Zero-range trimers of two identical ¹³³Cs bosons and one ⁸⁷Rb atom

Two identical ¹³³Cs bosons and one ⁸⁷Rb atom are at rest in the continuum, with orbital angular momentum L = 0. Units are such that ħ²/2m = 87/133 and 1. The ¹³³Cs–⁸⁷Rb and ¹³³Cs–¹³³Cs pairs have zero-range s-wave forces, which act only while the third particle's wave number q is below Λ = 1. The scattering length is a₁ = −50, −100, −1000, ∞, 5000, 100 or 40 for the first, with a₂ = 30. Enclose the trimers' energies E = −B.

Bounds and ranges are rounded outwards (lower ends down, upper ends up), with λ and each entry of Schur's maximum rounded up. Percentage excesses come from the printed bounds.

Counting levels. Below the dimer threshold, the number of levels under −B equals the number of eigenvalues above 1 of the Skorniakov–Ter-Martirosian kernel K(q, q′) on 0 < q < Λ (Birman–Schwinger). With k = ħ²/2m, a pair ij and its spectator l have kinetic energy κp² + νq², where κ = kᵢ + kⱼ and ν = kₗ + kᵢkⱼ/κ, and d(q) is the pair's inverse scattering amplitude. Passing a particle k from a pair κ to a pair κ′ contributes w/(π sin φ) times the Legendre function Q₀(z) = artanh(1/z), where sin φ = k/√(κκ′) and w counts the exchanges:
¹³³Cs–⁸⁷Rb has κ = 220/133 and ν ≈ 1.050, so d₁(q) = √(0.6345q² + 0.6045B) − 1/a₁;
¹³³Cs–¹³³Cs has κ = 174/133 and ν ≈ 1.327, so d₂(q) = √(1.014q² + (133/174)B) − 1/a₂;
w = 1 and sin φ ≈ 0.6045 give K₁₁ ≈ 0.5265 Q₀[((220/133)q² + (220/133)q′² + B)/(2qq′)]/√(d₁(q) d₁(q′));
w = √2 and sin φ ≈ 0.4447 give K₁₂ ≈ 1.012 Q₀[((174/133)q² + (220/133)q′² + B)/((174/133)qq′)]/√(d₁(q) d₂(q′)).
K is symmetric, and its other blocks vanish. These decimals are rounded, and everything is calculated from the unrounded κ, ν and sin φ.

Scale invariance. At B = 1/a = 0 and without the cut-off, each block multiplies q^(is − 1/2) by 2w sinh(φs)/[s sin 2φ cosh(πs/2)], with q measured in units of √κ. At s = 0 these form the matrix [1.3481, 1.6362; 1.6362, 0], whose top eigenvalue is at most λ = 2.444. It falls to 1 at s₀ ∈ [1.01623, 1.01624], so when every a is infinite there is an Efimov tower, with energy ratios tending to exp(2π/s₀) ≈ 484. Since Q₀ is positive and falls as B grows, Schur's test rules out levels below −B if d(q) ≥ λq√(ν/κ) for all q < Λ. Take a₁ = −100, where the threshold is at B ≈ 0.001454. The worst q is Λ, so B ≤ max of κ(λΛ√(ν/κ) + 1/a)² − νΛ², that is of 5.16 and 6.82.

Sharper tests. A trace of K² or K⁴ below 1 also excludes levels. For two-sided bounds, K is interpolated at n Gauss points on each of about 5 panels (more at shallower depths). Analyticity bounds the error in the Hilbert–Schmidt norm by a δ ∝ 3⁻ⁿ, and no eigenvalue moves by more. For the lowest level:
test | B ≥ | B ≤ | its excess over the best lower bound | time
Schur's test | – | 6.82 | 13077% | <0.01 s
tr K² < 1 | – | 0.0792 | 53% | 0.05 s
tr K⁴ < 1 | – | 0.0544 | 5.1% | 0.06 s
n = 7, δ ≈ 0.097 | 0.030 | 0.086 | 66% | 0.08 s
n = 10, δ ≈ 0.0036 | 0.0507 | 0.0528 | 2.0% | 0.1 s
n = 14, δ ≈ 4.4×10⁻⁵ | 0.051744 | 0.051770 | 0.026% | 0.1 s
n = 19, δ ≈ 1.8×10⁻⁷ | 0.05175668 | 0.05175691 | 0.00044% | 0.1 s
At that level K's largest eigenvalues in size are about 1.000, −0.466, 0.196, −0.088 and 0.038; all but the 1 are slack in the traces. The leading eigenvector is 68% ¹³³Cs–⁸⁷Rb and 32% ¹³³Cs–¹³³Cs. As the depth below threshold shrinks, the three highest eigenvalues rise (uncertified; the trace runs over all, unrounded):
depth | first | second | third | tr K²
5 | 0.0505 | 0.00024 | 1.6×10⁻⁶ | 0.003061
0.5 | 0.4083 | 0.0255 | 0.00182 | 0.2025
0.05 | 1.001 | 0.1965 | 0.0383 | 1.269
0.005 | 1.439 | 0.4736 | 0.1436 | 2.861
0.0005 | 1.673 | 0.6866 | 0.2474 | 4.239
5×10⁻⁶ | 1.794 | 0.8029 | 0.3033 | 5.191
5×10⁻⁸ | 1.806 | 0.8144 | 0.3083 | 5.300

The spectrum, with n = 19 (14 for the last column) and up to five levels. Depths are measured from the threshold.
a₁ | threshold B | depths of the levels | any other is shallower than
−50 | 0.001454 | [0.04657, 0.04658] | 1×10⁻⁷
−100 | 0.001454 | [0.05030, 0.05031] | 1×10⁻⁷
−1000 | 0.001454 | [0.05379, 0.05380] | 1×10⁻⁷
∞ | 0.001454 | [0.05419, 0.05420] | 1×10⁻⁷
5000 | 0.001454 | [0.05427, 0.05428] | 1×10⁻⁷
100 | 0.001454 | [0.05825, 0.05826] | 1×10⁻⁷
40 | 0.001454 | [0.06465, 0.06466]; [0.0002504, 0.0002505] | 1×10⁻⁷